The Neumann gap of an octomino

· · A B
C D E F
G H · ·

With ∂ψ/∂n = 0 on the boundary of these 8 unit squares, the continuum −∇² has λ₁ = 0. Bound λ₂. How good are the upper bounds from its area and moments?

Bounds are rounded outwards (lower ones down, upper ones up). Widths and ratios come from the printed bounds.

Let m be the mean of ψ on a square. Over adjacent pairs, Σ(m − m′)² ≤ ∫|∇ψ|², and the variance within the squares is at most ∫|∇ψ|²/π². Adding the variances between and within them gives 1/λ₂ ≤ 1/a + 1/π², where a is the gap of the squares' graph Laplacian.

Dropping BF and GH leaves a tree. Join every pair of squares by its path. By Cauchy–Schwarz, 8/a is at most the largest total length of the paths through one link.

link | smaller side | sizes | each side's summed distances to it | total length
DE | CDGH | 4, 4 | 4, 4 | 4×4 + 4×4 + 4×4 = 48
AE | AB | 2, 6 | 1, 9 | 2×6 + 6×1 + 2×9 = 36
CD | CG | 2, 6 | 1, 9 | 2×6 + 6×1 + 2×9 = 36
AB | B | 1, 7 | 0, 15 | 7 + 15 = 22
CG | G | 1, 7 | 0, 15 | 7 + 15 = 22
DH | H | 1, 7 | 0, 11 | 7 + 11 = 18
EF | F | 1, 7 | 0, 11 | 7 + 11 = 18

So a ≥ 1/6 and λ₂ ≥ 0.163. The full Laplacian has the diagonal (2, 2, 2, 3, 3, 2, 2, 2). With 0.29 taken off it, the pivots are 1.71, 1.13, 1.71, 2.13, 1.35, −0.889, 1.02, 0.0053. Only F's is negative, so a > 0.29 and λ₂ ≥ 0.281. From above, try a bilinear ψ with these corner values:

  ·   · −18 −20 −23
 22  16  −6 −18 −22
 22  18   6 −16 −22
 23  20  18   ·   ·

Summed from A to H, ∫|∇ψ|² = (688 + 88 + 160 + 2128 + 2128 + 160 + 88 + 688)/6 = 3064/3, ∫ψ² = (8968 + 15544 + 13768 + 3640 + 3640 + 13768 + 15544 + 8968)/36 = 20960/9 and ∫ψ = 0. Without its mean, ψ gives λ₂ ≤ 0.439. On triangles of diameter h, Crouzeix–Raviart elements with Liu's correction, and conforming linear ones, give these lower and upper bounds:

h | edges | lower | upper | width/upper | time
1 | 55 | 0.328 | 0.446 | 26% | 5 ms
1/2 | 206 | 0.358 | 0.404 | 11% | 10 ms
1/4 | 796 | 0.371 | 0.389 | 4.6% | 20 ms
1/8 | 3128 | 0.3765 | 0.3833 | 1.8% | 0.1 s (also bounding λ₃ to λ₆)

From the picture's lower left corner, the centroid is (2, 3/2), the variances of x and y are 4/3 and 7/12, and their covariance is 1/2. So 2x + y, less its mean, gives λ₂ ≤ 0.632, which is 1.6 times the table's 0.3833. The disc of equal area (Szegő–Weinberger) gives 1.8412²π/8 ≤ 1.34, or 3.5 times.